Closed-form bounds for zethrene in the Hubbard model

The molecule is C₂₄H₁₄, with the SMILES c1cc2cccc3c4cc5cccc6cccc(c4cc(c1)c23)c65. Its 24 carbons, numbered in that order, have one π orbital each, and the 29 bonds are 1–2–…–22, 1–22, 3–23, 7–23, 8–19, 10–24, 14–24, 18–24 and 21–23. The Hamiltonian is H = −t Σ hᵢⱼ + U Σ nᵢ↑nᵢ↓, where hᵢⱼ = Σσ (c†ᵢσ cⱼσ + h.c.) hops along a bond. Here t = 1 and U = 12, so energies are in units of t.

We bracket E₀, the lowest energy of this finite lattice model with 24 π electrons, from the bond graph and its spectrum. Working figures are rounded, while bounds come from interval arithmetic.

Bounds are rounded outwards (lower ones down, upper ones up), and working figures to the nearest. Gaps and percentages come from the printed bounds.

The graph is bipartite, with the 12 atoms 1, 3, 5, 7, 9, 11, 13, 15, 17, 19, 21 and 24 on one sublattice and 12 on the other, so by Lieb's theorem the ground state has spin 0. Its adjacency matrix A has no zero eigenvalues, and the eigenvalues are ±x, where y = x² solves y¹² − 29y¹¹ + 362y¹⁰ − … + 81 = 0. So x = 2.59043, 2.35855, 1.90056, 1.80788, 1.68300, 1.42117, 1.16325, 1 (three times), 0.77555 and 0.19868. Dropping the repulsion gives E₀ ≥ −2Σx ≥ −33.799.

Langer and Mattis's bound splits H − 72 by spin, into two copies of Tσ + 3Σsᵢ(nᵢσ − ½), where Tσ is one spin's hopping and sᵢ = 2nᵢ,−σ − 1 = ±1 is conserved. With s the diagonal matrix of those signs, each is at least −½tr√(A² + 9 − 3(As + sA)). Changing sign on one sublattice reverses only the last term, so by concavity it can be dropped:
E₀ ≥ 72 − tr√(A² + 9) ≈ 72 − 2(3.9636 + 3.8161 + 3.5514 + 3.5026 + 3.4398 + 3.3196 + 3.2176 + 3×3.1623 + 3.0986 + 3.0066) = −8.8056, and the certified bound is E₀ ≥ −8.806.

Counting closed walks avoids the eigenvalues. From tr A² = 58, Jensen's inequality gives E₀ ≥ 72 − 24√(29/12 + 9) ≥ −9.093. The graph has 29 bonds, 44 two-bond paths, 68 three-bond paths, 10 three-armed stars and six 6-cycles, so tr A⁴ = 2×29 + 4×44 = 234 and tr A⁶ = 2×29 + 12×44 + 6×68 + 12×10 + 12×6 = 1186. The Gauss rule with these moments of y = x² has nodes at the roots of 563y² − 3723y + 3508, 1.138 and 5.475, with weights 16.924 and 7.076. It can only overestimate √(y + 9), whose fourth derivative is negative, so E₀ ≥ −8.808, which recovers 99% of the 0.287 that Jensen lost.

For upper bounds, let the two spins fill the negative levels of −A with opposite staggered potentials ±Δ. At Δ = 5.8, with ω = √(x² + Δ²), each eigenvalue ±x contributes −x²/ω to the hopping energy and Δ/ω to the total staggered moment.

x | eigenvalues | ω | x²/ω | Δ/ω
2.59043 | 2 | 6.35219 | 1.05638 | 0.91307
2.35855 | 2 | 6.26121 | 0.88845 | 0.92634
1.90056 | 2 | 6.10345 | 0.59182 | 0.95028
1.80788 | 2 | 6.07523 | 0.53799 | 0.95470
1.68300 | 2 | 6.03925 | 0.46901 | 0.96038
1.42117 | 2 | 5.97158 | 0.33822 | 0.97127
1.16325 | 2 | 5.91550 | 0.22875 | 0.98048
1.00000 | 6 | 5.88558 | 0.16991 | 0.98546
0.77555 | 2 | 5.85162 | 0.10279 | 0.99118
0.19868 | 2 | 5.80340 | 0.00680 | 0.99941

The hopping energy is −9.45988, and the moment per atom is m = 0.966958. Each atom's double occupancy is (1 − mᵢ²)/4, and uneven moments only lower the total, so this spin-density wave's repulsion is at most 72(1 − m²) ≈ 4.67944, and E₀ ≤ −4.780. A self-consistent unrestricted determinant reaches −4.783.

A product of singlets puts the six-electron ground state on the hexagons {1, 2, 3, 21, 22, 23} and {10, 11, 12, 13, 14, 24} (at most −1.3998 each) and the two-electron one on 4–5, 6–7, 8–9, 15–16, 17–18 and 19–20 (6 − √40 = −0.32456 each). The other 11 bonds average to zero, so E₀ ≤ −4.746.

With the unrestricted determinant, −8.806 ≤ E₀ ≤ −4.783, a gap of 84% of that state's binding energy from separate atoms. Redoing the closed-form constructions at other U, with Δ retuned (to 0, the free determinant, for U ≤ 1), gives:

U | E₀ ≥ | ≤ spin-density wave | ≤ product of singlets | gap to the best of these
0.5 | −31.001 | −30.798 | −25.143 | 0.66%
1 | −28.555 | −27.798 | −22.571 | 2.7%
2 | −24.467 | −21.815 | −18.235 | 12%
4 | −18.619 | −13.279 | −12.307 | 40%
8 | −12.129 | −7.076 | −6.929 | 71%
16 | −6.853 | −3.602 | −3.597 | 90%